³⁰P in the d5/2–s1/2–d3/2 shell model with a surface delta force

³⁰P is modelled as seven protons and seven neutrons outside an inert ¹⁶O core, in the finite basis of the orbits 0d5/2, 1s1/2 and 0d3/2 at ε = 0, 0.9 and 5.1 MeV. They interact only through the surface delta force −4πA δ(Ω₁₂), with all radial integrals set to 1 and A = 0.7 MeV for pairs of isospin 0 and 1 MeV for isospin 1. Bound the ground-state energy E, the lowest of 69,784 levels.

Bounds are rounded outwards (lower ones down, upper ones up). Gaps come from the printed numbers, and each set of other percentages is rounded to sum to 100%, counting any unlisted rest.

Diagonal elements of the interaction V, in MeV:
d5/2–d5/2, J = 0…5: −3.00, −1.14, −0.69, −0.64, −0.29, −1.00
d5/2–s1/2, J = 2, 3: −0.56, −1.40 (T = 0) and −1.20, 0 (T = 1)
d5/2–d3/2, J = 1…4: −2.52, −1.00, −0.52, −1.00 (T = 0) and 0, −0.34, 0, −1.14 (T = 1)
s1/2–s1/2, J = 0, 1: −1.00, −0.70
s1/2–d3/2, J = 1, 2: −1.40, −0.84 (T = 0) and 0, −0.80 (T = 1)
d3/2–d3/2, J = 0…3: −2.00, −0.84, −0.40, −0.84
Between J = 0 pairs in d5/2, s1/2, d3/2, V ≈ [−3.00, −1.73, −2.45; −1.73, −1.00, −1.41; −2.45, −1.41, −2.00].

Average over all determinants of protons (d5/2)⁶ (s1/2)¹, neutrons (d5/2)⁶ (s1/2)¹. Pair counts times means of the unrounded V, isospin 0 then 1, are 21·(−0.900) + 45·(−0.600) for d5/2–d5/2, 6·(−1.050) + 18·(−0.500) for d5/2–s1/2 and 0.75·(−0.700) + 0.25·(−1.000) for s1/2–s1/2. With Σε = 1.8, this centroid gives E ≤ −60.17.

H is the sum over 91 pairs of V + (ε₁ + ε₂)/13, whose lowest eigenvalues, with their (J, T), are at least −5.736 (0, 1), −3.927 (1, 0), −3.186 (2, 1) and −2.302 (3, 0). So E ≥ 91·(−5.736) ≥ −521.98. By Yang's bound one pair state holds at most 14·12/(2·24) = 7/2 pairs, so filling the multiplets gives E ≥ (21/2)·(−5.736) + (21/2)·(−3.927) + (105/2)·(−3.186) + (35/2)·(−2.302) ≥ −309.02.

Minimizing ⟨H⟩ over two-body density matrices that obey necessary conditions gives a lower bound. Coupled to good angular momentum, the matrix has 63 entries. D, Q and G require ⟨O†O⟩ ≥ 0 for O = aa, a†a† and a†a, and T1 and T2 require ⟨O†O + OO†⟩ ≥ 0 for a†a†a† and a†a†a, in blocks labelled by the rank and isospin of O. Where a row's optimum clearly violates a block not yet imposed, one is named.
conditions | blocks, largest size | E ≥ | gap | violated eigenvalue | time
D | 10, 5 | −521.96 | 5464% | G(1, 0): −7.6 | 30 ms
DQ | 20, 5 | −276.70 | 2509% | G(1, 0): −4.0 | 50 ms
DG | 22, 8 | −77.04 | 103% | Q(3, 0): −0.15 | 70 ms
DQG | 32, 8 | −76.45 | 96% | T2(3/2, 1/2): −0.20 | 0.1 s
+T1 | 45, 22 | −76.07 | 92% | T2(3/2, 1/2): −0.12 | 0.2 s
+T2 | 60, 66 | −72.54 | 49% | – | 1 s
From above, Hartree–Fock (0.2 s) gives −61.86 and diagonalization (69,784 states, 6 s) gives −68.47. So −72.54 ≤ E ≤ −68.47 MeV, with the lower bound from the +T2 row, whose own certificate isn't printed. Gaps to that upper bound are shares of 8.30 MeV, the trial state's gain below the centroid.

In the trial state, the DQG certificate's squares make up its gap of 7.98 MeV (G 94%, Q 5%, D 1%). Of its 12 G blocks, these matter most. Listed, from unrounded values, are the lowest eigenvalue at the DQ optimum, the MeV lost if the block is dropped, its squares' value in the trial state, and the main transitions in its leading square.
block | eigenvalue | loss | value | transitions
(1, 0) | −4.00 | 16 | 0.39 | 46% d3/2→d5/2, 23% d3/2→d3/2, 11% d5/2→d3/2
(0, 1) | 1.48 | 8.7 | 1.08 | 52% d5/2→d5/2, 35% d3/2→d3/2, 13% s1/2→s1/2
(1, 1) | −1.00 | 5.8 | 1.51 | 50% d3/2→d5/2, 24% d5/2→d5/2, 10% s1/2→s1/2
(2, 1) | −0.88 | 4.0 | 1.27 | 30% d3/2→s1/2, 27% s1/2→d5/2, 24% d3/2→d5/2
(3, 0) | −4.00 | 4.0 | 0.72 | 27% s1/2→d5/2, 27% d5/2→s1/2, 20% d5/2→d5/2
(2, 0) | −3.54 | 2.4 | 0.58 | 39% d3/2→d5/2, 23% d3/2→s1/2, 14% s1/2→d3/2
(3, 1) | −1.00 | 0.66 | 1.59 | 30% s1/2→d5/2, 25% d5/2→d5/2, 22% d5/2→s1/2
(4, 0) | −3.43 | 0.63 | 0.27 | 77% d3/2→d5/2, 23% d5/2→d3/2

The orbits' occupations (uncertified), and the number of pairs in the fullest J = 0 isotriplet, with I the total spin:
optimum | d5/2 | s1/2 | d3/2 | pairs | ⟨I²⟩
DQ | 7.57 | 2.43 | 4.00 | 45.45 | −439.3
DQG | 8.76 | 2.77 | 2.47 | 3.98 | 0.1
+T1 | 8.75 | 2.70 | 2.55 | 4.23 | 0.02
+T2 | 9.47 | 2.84 | 1.68 | 3.39 | 1.7
Hartree–Fock | 10.34 | 2.89 | 0.76 | 2.29 | 11.4
diagonalization | 9.75 | 2.79 | 1.46 | 3.31 | 0.0

With ⟨H⟩ ≤ −68.47 added, the last rung proves that the lowest state has, on average, 7.39 to 11.31 nucleons in d5/2, 1.01 to 3.93 in s1/2 and 0.29 to 3.86 in d3/2. So d5/2 holds at least 0.69 fewer than the 12 of simple filling.